Is XeF₂ linear or bent?

Let ρ be the departure of the F–Xe–F angle of XeF₂ from 180°, in radians, and model the bend as motion in a whole plane with radius ρ. In cm⁻¹,

H = −0.565∇² + V, V = 20321ρ² − 3861ρ⁴ + 752ρ⁶.

V was fitted to CCSD(T)/def2-TZVPP energies along a relaxed scan, cut at ρ = 0.6 to suit the fit (rms error 0.8 cm⁻¹), and K = 0.565 comes from the mass-weighted length of that path's inner part; the rounded numbers define H. Its levels E(n, ℓ) have n radial nodes and angular momentum ℓ. Bound γ = 1 − 4[E(0,1) − E(0,0)]/[E(1,0) − E(0,0)], which is −1 for a harmonic linear molecule and +1 for a rigidly bent one. All claims are about this model, not about experiment.

Bounds, including derived ones, are rounded outwards (lower ones down, upper ones up). Slacks come from the printed numbers.

V is lowest at 180°, with harmonic quantum 2√(0.565·20321) = 214.3. Put t = ρ². The uncertainty relation in sector ℓ is ⟨−∇²⟩⟨t⟩ ≥ (ℓ + 1)², so a line under V(t) gives a bound. V exceeds its tangent at t = b by (−3861 + 1504b + 752t)(t − b)², which is nonnegative only for b ≥ 2.56. For ℓ = 0, b = 2.56716 gives −0.06 + 2√(0.565·15365.131), so E(0,0) ≥ 186. For ℓ = 1, b = 2.5672 gives −0.45 + 4√(0.565·15365.285), so E(0,1) ≥ 372. For ℓ = 2, b = 2.5672 gives −0.45 + 6√(0.565·15365.285), so E(0,2) ≥ 558.

From above, the radial function ρ^p exp(−kt) has ⟨tʲ⟩ = (p + 1)…(p + j)/(2k)ʲ and kinetic energy 2Kk(1 + ℓ²/p), or 2Kk at ℓ = 0. For ℓ = 0, p = 0 and k = 94.6 give kinetic energy 106.89800 and ⟨V⟩ = 107.40486 − 0.21572 + 0.00067, so E(0,0) ≤ 214.0879. For ℓ = 1, p = 1 and k = 94.5 give kinetic energy 213.57000 and ⟨V⟩ = 215.03704 − 0.64853 + 0.00267, so E(0,1) ≤ 427.9612. For ℓ = 2, p = 2 and k = 94.4 give kinetic energy 320.01600 and ⟨V⟩ = 322.89725 − 1.29980 + 0.00670, so E(0,2) ≤ 641.6202.

Barta's bound, the least local energy Hψ/ψ of a nodeless radial function, can follow the shape of V. The function exp(−69.12t)(1 + 0.434t)^(−59) has local energy

(214.081 + 177.577t + 963.028t² − 805.505t³ − 74.5065t⁴ + 141.644t⁵)/(1 + 0.434t)²,

which dips to 214.0623 at t = 0.0045 and 228.9467 at t = 1.5. The table gives its minimum, checked by Sturm's theorem, and each bound's slack, which is its distance to the opposite bound in the last row of the final table, relative to the zero-point energy 214.1.

ℓ | Barta's function | bound | slack | slack of the tangent | slack from above
0 | exp(−69.12t)(1 + 0.434t)^(−59) | 214.062 | 0.012% | 13% | 7.5×10⁻⁵%
1 | ρ exp(−70.1t)(1 + 0.464t)^(−53) | 427.904 | 0.027% | 26% | 0.00010%
2 | ρ² exp(−78.28t)(1 + 1.25t)^(−13) | 640.74 | 0.41% | 39% | 0.00021%

E(1,0) has a node, so Barta's bound does not reach it. Write V = −333.944 + 15494.36ρ² + (49.4 + 752ρ²)(ρ² − 2.6)², and replace the square of R = ρ² − 2.6 by RPR ≤ R², where P projects on N states of the oscillator in front (and likewise for ρR, with ρ times those states), as Bazley and Fox do. That lowers every level and leaves a finite matrix. With Ritz values from above, in N + 2 states:

N | E(0,0) | E(0,1) | E(0,2) | E(1,0) | γ | time
1 | [200, 215] | [396, 428] | [588, 642] | [272, 642] | [−15, 0] | 10 ms
2 | [214.068, 214.088] | [427.895, 427.961] | [641.47, 641.62] | [596, 642] | [−1.25, −0.99] | 10 ms
3 | [214.08764, 214.08775] | [427.96059, 427.96099] | [641.6187, 641.6198] | [641.22, 641.41] | [−1.00288, −1.00198] | 20 ms
4 | [214.08774, 214.08775] | [427.96098, 427.96099] | [641.61974, 641.61976] | [641.4041, 641.4057] | [−1.00202, −1.00200] | 20 ms
5 | [214.08774, 214.08775] | [427.96098, 427.96099] | [641.61975, 641.61976] | [641.40559, 641.40561] | [−1.00201, −1.00200] | 20 ms

So in this model XeF₂ is close to the linear limit. E(1,0) − E(0,2), which is zero for an oscillator, lies in [−0.21417, −0.21414].

Gaps and ratios use the printed bounds unless stated. Intermediate decimals and uncertified values are each rounded from full precision. The verdict uses the row N = 5.